Sharing the kinetic energy among the terms of a Song–Lin-type potential for bottom–charm mesons

In the continuum in three dimensions, H = −0.4∇² + V(r), in GeV and GeV⁻¹, for a reduced mass of 1.25, with V(r) = −0.9/√r + 0.5√r. Bound the lowest level E for ℓ = 0, ℓ = 1 and ℓ = 3 by splitting H into two one-term problems. Errors, in brackets, are relative to the kinetic energy.

Bounds are rounded outwards (lower ones down, upper ones up), and the scaled levels ε are rounded down. Errors come from the printed numbers.

Give each term a share x of T = −0.4∇². The lowest level of a sum is at least the sum of the lowest levels, which by scaling are 0.4·2.25^(4/3) ε/x^(1/3) for −0.9/√r and 0.4·1.25^(4/5) x^(1/5) ε for 0.5√r. Each ε is the level for coefficients of unit size. It depends on λ, where the centrifugal term is (λ² − ¼)/r². Validated node counts bound ε from below. The best shares make ⟨T⟩ equal in the pieces' own ground states. Next, λ²/r² can have its own shares y, so that a piece's kinetic part is proportional to x(−d²/dr² − 1/(4r²)) + yλ²/r², and its own λ is λ√(y/x). The best y make the pieces agree on ⟨1/r²⟩ too. Moments are uncertified, as is a piece's slack, which is its energy in the true state minus its lowest level. Errors are measured from the middle of the true level's interval.

For ℓ = 0, λ = 0.5, and the true level has 0.1202300 < E < 0.1202301, ⟨T⟩ ≈ 0.353 and ⟨1/r²⟩ ≈ 1.47. With ε = −0.438042 and 1.83339, equal shares give −0.65087 + 0.76320, or E ≥ 0.1123 (2.2%), and ⟨T⟩ ≈ 0.434 and 0.305. Shares 0.583 and 0.417 give −0.618391 + 0.735987, or E ≥ 0.1175 (0.77%), with ⟨T⟩ ≈ 0.354 and 0.353, and ⟨1/r²⟩ ≈ 1.57 and 1.34. With both kinds of share:
term | x | y | own λ | ε | level | ⟨1/r²⟩ | share of slack
−0.9/√r | 0.53 | 0.656 | 0.55627 | −0.424048 | −0.61796 | 1.48 | 49%
0.5√r | 0.47 | 0.344 | 0.42776 | 1.79242 | 0.73697 | 1.47 | 51%
This sums to E ≥ 0.1190 (0.35%), so y removes 55% of the error. The radial function exp(−½(r/b)²) has ⟨H⟩ ≈ 0.6/b² − 0.920489/√b + 0.518526√b. At b = 1.31 that is 0.3496 − 0.8042 + 0.5935, so E ≤ 0.139 (5.3%). The radial function exp(−½(r/b)^1.4) has ⟨H⟩ ≈ 0.28645254/b² − 0.78096046/√b + 0.6217266√b. At b = 0.901 that is 0.35286054 − 0.82274765 + 0.59014923, so E ≤ 0.120263 (0.0093%).

For ℓ = 1, λ = 1.5, and the true level has 0.536768 < E < 0.536769, ⟨T⟩ ≈ 0.346 and ⟨1/r²⟩ ≈ 0.259. With ε = −0.286611 and 2.30049, equal shares give −0.42587 + 0.95764, or E ≥ 0.5317 (1.5%), and ⟨T⟩ ≈ 0.284 and 0.383. Shares 0.431 and 0.569 give −0.44748 + 0.98272, or E ≥ 0.5352 (0.45%), with ⟨T⟩ ≈ 0.346 and 0.345, and ⟨1/r²⟩ ≈ 0.272 and 0.250. With both kinds of share:
term | x | y | own λ | ε | level | ⟨1/r²⟩
−0.9/√r | 0.35 | 0.471 | 1.7401 | −0.266832 | −0.4465313 | 0.259
0.5√r | 0.65 | 0.529 | 1.3532 | 2.24072 | 0.9830107 | 0.259
This sums to E ≥ 0.53647 (0.086%), so y removes 81% of the error. The radial function r exp(−½(r/b)^1.4) has ⟨H⟩ ≈ 0.3921211/b² − 0.61492436/√b + 0.7626255√b. At b = 1.06 that is 0.3489864 − 0.5972673 + 0.7851710, so E ≤ 0.53690 (0.038%).

For ℓ = 3, λ = 3.5, and the true level has 0.99212344 < E < 0.99212345, ⟨T⟩ ≈ 0.373 and ⟨1/r²⟩ ≈ 0.0627. With ε = −0.184006 and 2.95445, equal shares give −0.2734 + 1.2299, or E ≥ 0.956 (9.7%), and ⟨T⟩ ≈ 0.182 and 0.492. Shares 0.292 and 0.708 give −0.327095 + 1.318473, or E ≥ 0.99137 (0.20%), with ⟨T⟩ ≈ 0.373 and 0.372, and ⟨1/r²⟩ ≈ 0.0648 and 0.0619. With both kinds of share:
term | x | y | own λ | ε | level | ⟨1/r²⟩
−0.9/√r | 0.21 | 0.31 | 4.2525 | −0.164522 | −0.3264281 | 0.0626
0.5√r | 0.79 | 0.69 | 3.2710 | 2.89044 | 1.3184916 | 0.0627
This sums to E ≥ 0.992063 (0.016%), so y removes 92% of the error. The radial function r³ exp(−½(r/b)^1.5) has ⟨H⟩ ≈ 0.729440487/b² − 0.51489917/√b + 0.89175457√b. At b = 1.4 that is 0.37216351 − 0.43516922 + 1.05513824, so E ≤ 0.9921326 (0.0025%).